Six impenetrable particles of unequal masses

Point particles of masses 2, 2, 2, 3, 3 and 2 keep that order in a hard box of length 1. H = −Σ(1/mᵢ)∂ᵢ², and ψ vanishes at every contact, so this is a billiard in a 6-simplex. Bound its ground energy E, in units of π².

Bounds are rounded outwards (lower ones down, upper ones up). Percentages come from the printed bounds.

Equal masses m are free fermions with E = 91/m, and adding mass lowers E, so 91/3 ≤ E ≤ 91/2.

Let s₀, …, s₆ be the gaps. Their product φ is positive, and its local energy Hφ/φ, whose minimum is a lower bound (Barta), is 1/(s₀s₁) + 1/(s₁s₂) + 1/(s₂s₃) + 2/(3s₃s₄) + 2/(3s₄s₅) + 1/(s₅s₆). Apply AM–GM with the weights (8, 5, 6, 5, 4, 8)/36. The resulting monomial is least at s = (8, 13, 11, 11, 9, 12, 8)/72, so π²E ≥ 8×36³/(8¹⁶·9⁹·10⁵·11²²·12²²·13¹³·15⁵·16¹⁶)^(1/36), or E ≥ 25.24.

Dropping the kinetic energy of every (k + 1)-th particle turns it into a wall that may stand anywhere. A block between walls costs e/length², and by Hölder the blocks together cost at least (Σ∛e)³. Unequal blocks are triangles and tetrahedra, certified by finite elements. Their e and all cube roots are rounded down.

k | frozen particles | blocks' masses and e | cost
1 | 1, 3, 5 | (2) 1/2; (3) 1/3; (2) 1/2 | (0.793 + 0.693 + 0.793)³ ≥ 11.83
1 | 2, 4, 6 | (2) 1/2; (2) 1/2; (3) 1/3 | (0.793 + 0.793 + 0.693)³ ≥ 11.83
2 | 1, 4 | (2, 2) 5/2; (3, 2) 2.062 | (1.357 + 1.272)³ ≥ 18.17
2 | 2, 5 | (2) 1/2; (2, 3) 2.062; (2) 1/2 | (0.793 + 1.272 + 0.793)³ ≥ 23.34
2 | 3, 6 | (2, 2) 5/2; (3, 3) 5/3 | (1.357 + 1.185)³ ≥ 16.42
3 | 1, 5 | (2, 2, 3) 6.125; (2) 1/2 | (1.829 + 0.793)³ ≥ 18.02
3 | 2, 6 | (2) 1/2; (2, 3, 3) 5.427 | (0.793 + 1.757)³ ≥ 16.58
3 | 3 | (2, 2) 5/2; (3, 3, 2) 5.427 | (1.357 + 1.757)³ ≥ 30.19
3 | 4 | (2, 2, 2) 7; (3, 2) 2.062 | (1.912 + 1.272)³ ≥ 32.27

Each particle moves in k of its k + 1 rows, so E ≥ 11.83 + 11.83 ≥ 23.66, E ≥ (18.17 + 23.34 + 16.42)/2 ≥ 28.96 and E ≥ (18.02 + 16.58 + 30.19 + 32.27)/3 ≥ 32.35. From above, try Πsᵃ, with a power a for each gap.

gap | adjacent Σ1/m | a | Σ(1/m)/(2a − 1) | mean s
s₀ | 1/2 | 5/4 | 1/3 | 3.5/26.5 = 0.132
s₁ | 1/2 + 1/2 = 1 | 3/2 | 1/2 | 4/26.5 = 0.151
s₂ | 1/2 + 1/2 = 1 | 3/2 | 1/2 | 4/26.5 = 0.151
s₃ | 1/2 + 1/3 = 5/6 | 3/2 | 5/12 | 4/26.5 = 0.151
s₄ | 1/3 + 1/3 = 2/3 | 5/4 | 4/9 | 3.5/26.5 = 0.132
s₅ | 1/3 + 1/2 = 5/6 | 3/2 | 5/12 | 4/26.5 = 0.151
s₆ | 1/2 | 5/4 | 1/3 | 3.5/26.5 = 0.132

With Σ(2a + 1) = 26.5 and the fourth column's sum, Dirichlet's integral gives π²E ≤ 25.5×24.5×(53/18)/4. A polynomial factor improves on it:

degree | terms | E ≤ | excess over 32.35 | time
0 | 1 | 46.60 | 44% | 4 ms
1 | 7 | 46.32 | 43% | 3 ms
2 | 28 | 42.93 | 33% | 4 ms
3 | 84 | 42.24 | 31% | 8 ms

So 32.35 ≤ E ≤ 42.24, where the lower bound is that of k = 3. The last trial state has the mean gaps (0.125, 0.158, 0.159, 0.150, 0.138, 0.147, 0.123).